Building Bazley's bound for ¹A₁, ³B₂ and ¹B₂ in LiH₂³⁺ (isosceles triangle with apex angle 120°, R = 0.8 bohr)

Two electrons move in the continuum around fixed nuclei: H(1) and H(2) are each a distance R from Li, at an angle of 120°, where R = 0.8. In atomic units Ĥ = h₁ + h₂ + 1/r₁₂, with h = −∇²/2 − 1/r_H(1) − 3/r_Li − 1/r_H(2). Energies omit the nuclear repulsion, 2·3/0.8 + 1/1.386 ≈ 8.222. The point group is C2v, with H(1) at (0, 0.69, −0.24), Li at (0, 0, 0.16) and H(2) at (0, −0.69, −0.24). In each of the sectors ¹A₁ (totally symmetric), ³B₂ (transforming like y) and ¹B₂, the levels are E₀ ≤ E₁ ≤ …, with each multiplet counted once. Which configurations carry the lower bound on E₀?

Bounds are rounded outwards (lower ones down, upper ones up). Gaps and percentages come from the printed numbers.

The states of h below −0.62 are counted by the eigenvalues above 1 of its Birman–Schwinger kernel. Expanding that in 1950 Sturmians, with a bound on the rest, shows that eigenvalue number 31 is at most 0.917, so there are only 30: 13×a₁ + 7×b₂ + 7×b₁ + 3×a₂. Gaussian orbitals |i⟩ approximate those, and 6×a₁ + 3×b₁ + 3×b₂ + a₂ more, marked °, allow for correlation. Bounds on their residuals prove h ≥ Σ eᵢ|i⟩⟨i| − 0.62(1 − P), where P projects on all 43. These are the main ones used below, with their radius about the centre of charge, their mean inverse distance from each kind of centre (which shows where they sit) and their e:

orbital | √⟨r²⟩ | ⟨1/r_H(1)⟩ | ⟨1/r_Li⟩ | e
1a₁ | 0.564 | 1.28 | 3.04 | −6.996
1b₂ | 1.15 | 1.28 | 1.10 | −3.206
2a₁ | 1.23 | 1.03 | 1.16 | −2.897
3a₁ | 1.7 | 0.68 | 0.97 | −2.343
4a₁ | 2.2 | 0.65 | 0.59 | −1.480
2b₂ | 2.2 | 0.58 | 0.57 | −1.429
3b₂ | 2.7 | 0.53 | 0.51 | −1.370
7a₁ | 3.4 | 0.37 | 0.47 | −1.144
7b₂ | 5.0 | 0.30 | 0.29 | −0.769
13a₁ | 5.8 | 0.23 | 0.28 | −0.675
14a₁° | 3.1 | 0.86 | 0.76 | −0.249
8b₂° | 2.5 | 0.93 | 0.93 | −0.163
9b₂° | 2.2 | 1.37 | 0.98 | −0.072
10b₂° | 1.0 | 1.46 | 1.81 | 1.674
19a₁° | 0.91 | 1.28 | 4.68 | 4.340

Without repulsion a configuration has its bare energy, the sum of its e. A state with an electron outside P is only known to lie above −6.996 − 0.62 = −7.616, a ceiling on every bound from these orbitals. Bazley's projection restores part of the repulsion: by Cauchy–Schwarz, 1/r₁₂ is at least the operator that is (Q r₁₂ Q)⁻¹ on a set Q of configurations and 0 elsewhere, so that replacement lowers every level. A bound is set either by an eigenvalue of the matrix inside Q or by something left outside. Q starts from the lowest configuration. Each later step adds the lowest one outside if that holds the bound down, and otherwise the one that gains most at that step. The first few give a certificate: with their bare energies D on a diagonal and a rounded matrix M ≥ Q r₁₂ Q, completing squares in D + M⁻¹ − x leaves as many negative ones as there are eigenvalues below x. That is done with the exact M⁻¹ and shown rounded, without terms under 0.0005, and rounding M and x can leave it a little below the table's row for the same configurations. The conclusions use each table's last row, and not these short certificates.

¹A₁ has 19·20/2 (a₁⊗a₁) + 10·11/2 (b₂⊗b₂) + 10·11/2 (b₁⊗b₁) + 4·5/2 (a₂⊗a₂) = 310 configurations. From above, 256 correlated Gaussians give −12.2076, which leaves 1.7844 to recover from bare (1a₁)².

added to Q | its bare energy | bound set by | E₀ ≥ | recovered
(1a₁)² | −6.996 − 6.996 = −13.992 | Q's matrix | −12.573 | 79.5%
1a₁ 3a₁ | −6.996 − 2.343 = −9.339 | Q's matrix | −12.534 | 81.7%
1a₁ 2a₁ | −6.996 − 2.897 = −9.893 | Q's matrix | −12.515 | 82.8%
1a₁ 19a₁° | −6.996 + 4.340 = −2.656 | Q's matrix | −12.493 | 84.0%
1a₁ 7a₁ | −6.996 − 1.144 = −8.140 | Q's matrix | −12.481 | 84.7%
1a₁ 14a₁° | −6.996 − 0.249 = −7.245 | Q's matrix | −12.470 | 85.3%
1a₁ 13a₁ | −6.996 − 0.675 = −7.671 | Q's matrix | −12.460 | 85.9%
all 310 |  | Q's matrix | −12.307 | 94.4%

For the first three, with x = −12.517:

rows of M | rows of M⁻¹, to four decimals | diagonal of D + M⁻¹ − x
0.705  −0.186  −0.130 | 1.4895  0.1675  0.1459 | 0.0145
−0.186  1.564  0.103 | 0.1675  0.6618  −0.0384 | 3.8398
−0.130  0.103  1.209 | 0.1459  −0.0384  0.8461 | 3.4701

The quadratic form is about 3.840(v₂ + 0.044v₁ − 0.010v₃)² + 3.470(v₃ + 0.043v₁)² + 0.0010v₁². Outside Q nothing is below 1a₁ 4a₁ at −8.476, so E₀ ≥ −12.517, against the table's −12.515.

³B₂ has 19·10 (a₁⊗b₂) + 10·4 (b₁⊗a₂) = 230 configurations. From above, 256 correlated Gaussians give −9.3121, which leaves 0.8899 to recover from bare 1a₁ 1b₂.

added to Q | its bare energy | bound set by | E₀ ≥ | recovered
1a₁ 1b₂ | −6.996 − 3.206 = −10.202 | Q's matrix | −9.414 | 88.5%
1a₁ 3b₂ | −6.996 − 1.370 = −8.366 | Q's matrix | −9.400 | 90.1%
1b₂ 3a₁ | −3.206 − 2.343 = −5.549 | Q's matrix | −9.389 | 91.4%
1a₁ 8b₂° | −6.996 − 0.163 = −7.159 | Q's matrix | −9.384 | 91.9%
1a₁ 7b₂ | −6.996 − 0.769 = −7.765 | Q's matrix | −9.378 | 92.6%
1a₁ 9b₂° | −6.996 − 0.072 = −7.068 | Q's matrix | −9.373 | 93.2%
1a₁ 10b₂° | −6.996 + 1.674 = −5.322 | Q's matrix | −9.369 | 93.6%
all 230 |  | Q's matrix | −9.323 | 98.8%

For the first three, with x = −9.39:

rows of M | rows of M⁻¹, to four decimals | diagonal of D + M⁻¹ − x
1.269  −0.283  −0.199 | 0.8193  0.0859  0.0773 | 0.0073
−0.283  2.642  0.063 | 0.0859  0.3878  −0.0036 | 1.4118
−0.199  0.063  2.038 | 0.0773  −0.0036  0.4983 | 4.3393

The quadratic form is about 4.339(v₃ + 0.018v₁ − 0.001v₂)² + 1.412(v₂ + 0.061v₁)² + 0.0007v₁². Outside Q nothing is below 1a₁ 2b₂ at −8.425, so E₀ ≥ −9.39, against the table's −9.389.

¹B₂ has 19·10 (a₁⊗b₂) + 10·4 (b₁⊗a₂) = 230 configurations. From above, 256 correlated Gaussians give −9.1162, which leaves 1.0858 to recover from bare 1a₁ 1b₂.

added to Q | its bare energy | bound set by | E₀ ≥ | recovered
1a₁ 1b₂ | −6.996 − 3.206 = −10.202 | Q's matrix | −9.289 | 84.1%
1a₁ 3b₂ | −6.996 − 1.370 = −8.366 | Q's matrix | −9.263 | 86.5%
1a₁ 8b₂° | −6.996 − 0.163 = −7.159 | Q's matrix | −9.248 | 87.9%
1a₁ 10b₂° | −6.996 + 1.674 = −5.322 | Q's matrix | −9.231 | 89.4%
1a₁ 7b₂ | −6.996 − 0.769 = −7.765 | Q's matrix | −9.212 | 91.2%
1a₁ 9b₂° | −6.996 − 0.072 = −7.068 | Q's matrix | −9.201 | 92.2%
1b₂ 4a₁ | −3.206 − 1.480 = −4.686 | Q's matrix | −9.198 | 92.5%
all 230 |  | Q's matrix | −9.156 | 96.3%

For the first three, with x = −9.25:

rows of M | rows of M⁻¹, to four decimals | diagonal of D + M⁻¹ − x
1.095  −0.337  −0.163 | 0.9720  0.1397  0.1060 | 0.0200
−0.337  2.624  −0.367 | 0.1397  0.4113  0.0878 | 1.2953
−0.163  −0.367  1.979 | 0.1060  0.0878  0.5303 | 2.6213

The quadratic form is about 2.621(v₃ + 0.040v₁ + 0.033v₂)² + 1.292(v₂ + 0.105v₁)² + 0.0014v₁². Outside Q nothing is below 1a₁ 2b₂ at −8.425, so E₀ ≥ −9.25, against the table's −9.248.

Taking out of the full Q every configuration with an orbital of one symmetry lowers the bounds by:

orbitals | ¹A₁ | ³B₂ | ¹B₂
a₁ | 1.685 (to bare (1a₁)²) | 0.879 (to bare 1a₁ 1b₂) | 1.046 (to bare 1a₁ 1b₂)
b₂ | 0.032 | 0.879 (to bare 1a₁ 1b₂) | 1.046 (to bare 1a₁ 1b₂)
b₁ | 0.028 | 0.006 | 0.011
a₂ | 0.001 | 0.006 | 0.011

The full bounds took 37 s. In the vector that attains each (uncertified), the slack comes from the projected repulsion and from replacing h by e. Those two parts reach from the unrounded bound up to that vector's own true energy, and so need not add up to the gap to the Gaussians' upper bound. That gap is also given relative to the ionization energy (the ion's ground energy, from a separate trial function, less this level's upper bound: −6.995 + 12.207 = 5.212 for ¹A₁, −6.995 + 9.312 = 2.317 for ³B₂, −6.995 + 9.116 = 2.121 for ¹B₂).

sector | leading weights | true − projected repulsion | ⟨h₁ + h₂⟩ − bare | gap
¹A₁ | (1a₁)² 0.985, 1a₁ 3a₁ 0.0060, 1a₁ 2a₁ 0.0043 | 1.7046 − 1.5998 = 0.1048 | 0.0050 | 0.0994 (1.9%)
³B₂ | 1a₁ 1b₂ 0.986, 1a₁ 3b₂ 0.0089, 1a₁ 8b₂° 0.0010 | 0.8523 − 0.8442 = 0.0081 | 0.0056 | 0.0109 (0.47%)
¹B₂ | 1a₁ 1b₂ 0.964, 1a₁ 3b₂ 0.024, 1a₁ 8b₂° 0.0032 | 1.0004 − 0.9644 = 0.0360 | 0.0121 | 0.0398 (1.9%)